Is there a gap in a four-state chain with the moves 02 ↔ 11 ↔ 22, 03 ↔ 30, 10 ↔ 32 and 23 ↔ 31?

Each site of an infinite chain has the states |0⟩, |1⟩, |2⟩, |3⟩, and H = Σhᵢ, where hᵢ acts on 2 consecutive sites as P₁ + P₂ + P₃ + P₄ + P₅, with orthogonal projectors on
P₁: 2|02⟩ − |11⟩ + 2|22⟩
P₂: |03⟩ − 2|30⟩
P₃: |10⟩ − |32⟩
P₄: 3|23⟩ − |31⟩
P₅: |33⟩
Bound Δ, the infimum of the positive spectrum over all finite defects and domain walls between zero-energy states.

All bounds are rounded outwards (lower ones down, upper ones up). The percentage after “at least” comes from the printed bounds, and is rounded down.

Up to period 3, the repeating patterns on which no term acts are 0, 12 and 012.

Upper bounds. H maps a finite defect in such patterns only to other shapes and positions of it, and any positive level among these is at least Δ (z is the Bloch phase per step, tried at ±1). A search of hundreds of defects for low levels gave these examples:
- …2121 000…, …1212 32 000… and …2121 312 000… form a closed class, which stays in place. On it 10H = [[5,−5,0], [−5,14,−3], [0,−3,1]]. Here there is 1 zero mode, and the next level is (10 − 3√5)/10 ≤ 0.3292.
- …000 3 000… only hops, in steps of 1. On it 5H = 5 − 2z − 2z⁻¹. At z = 1 this is 1/5.
- …1212 21 000… reaches more than 1000 shapes. Keeping 3, 10, 40, 200, 1000 of them, always adding the narrowest neighbour (widths up to 3, 3, 4, 4, 5), and minimizing ⟨H²⟩/⟨H⟩, which ignores zero modes, gives Δ ≤ 1.13, 0.613, 0.0591, 0.0195, 0.0139, the last at z = −1.

On 3 sites, h₁+h₂ splits the strings on which it acts into connected classes. Those with the lowest nonzero levels are:
002 011 022 112 202 211 222: [[4,−2,4,0,0,0,0], [−2,1,−2,0,0,0,0], [4,−2,8,−2,0,0,4], [0,0,−2,1,0,0,−2], [0,0,0,0,4,−2,4], [0,0,0,0,−2,1,−2], [0,0,4,−2,4,−2,8]]/9, characteristic polynomial x⁴(x − 1)(81x² − 162x + 49), eigenvalues 0 (×4), (9 − 4√2)/9, 1, (9 + 4√2)/9
003 030 300: [[1,−2,0], [−2,5,−2], [0,−2,4]]/5, eigenvalues 0, 3/5, 7/5
the 16 strings connected to 010: eigenvalues 0 (×5), 0.0725, 0.141, 0.578, 0.767, …
033 303 330: [[6,−2,0], [−2,5,−2], [0,−2,9]]/5, eigenvalues 3/5, 7/5, 2
103 130 323 331: [[7,−4,−5,0], [−4,8,0,0], [−5,0,14,−3], [0,0,−3,11]]/10, characteristic polynomial 100x⁴ − 400x³ + 535x² − 270x + 36, eigenvalues 0.204, 0.874, 1.13, 1.80
203 230 310 332: [[2,−4,0,0], [−4,17,−3,0], [0,−3,6,−5], [0,0,−5,15]]/10, characteristic polynomial 100x⁴ − 400x³ + 473x² − 146x + 9, eigenvalues 0.0819, 0.346, 1.65, 1.92
210 232 312: [[5,−5,0], [−5,14,−3], [0,−3,1]]/10, characteristic polynomial x(20x² − 40x + 11), eigenvalues 0, (10 − 3√5)/10, (10 + 3√5)/10
233 313: [[19,−3], [−3,1]]/10, characteristic polynomial 10x² − 20x + 1, eigenvalues (10 − 3√10)/10, (10 + 3√10)/10

Lower bounds. Let εₘ be the least nonzero level of m consecutive terms with open ends. Terms more than 1 apart commute, so their products are ≥ 0, and ‖h‖ ≤ 1. Squaring the block and adding its translates, as Knabe did, then gives Δ ≥ (mεₘ − 1)/(m − 1), which no length below makes positive. A semidefinite program also looks for a γ for which H² − γH splits into positive m-term pieces and positive distant products, so Δ ≥ γ.
m | largest matrix | εₘ ≥ | in the class of | unknowns in the program | γ | seconds
2 | 16 | 0.0513 | 233 | 5 | fails (≈ −0.82) | 0.04
3 | 146 | 0.0169 | 2003 | 115 | fails (≈ −0.16) | 0.4

So Δ ≤ 0.0139, and none of these lower bounds is positive. The level ε₃ exceeds Δ by at least 21%.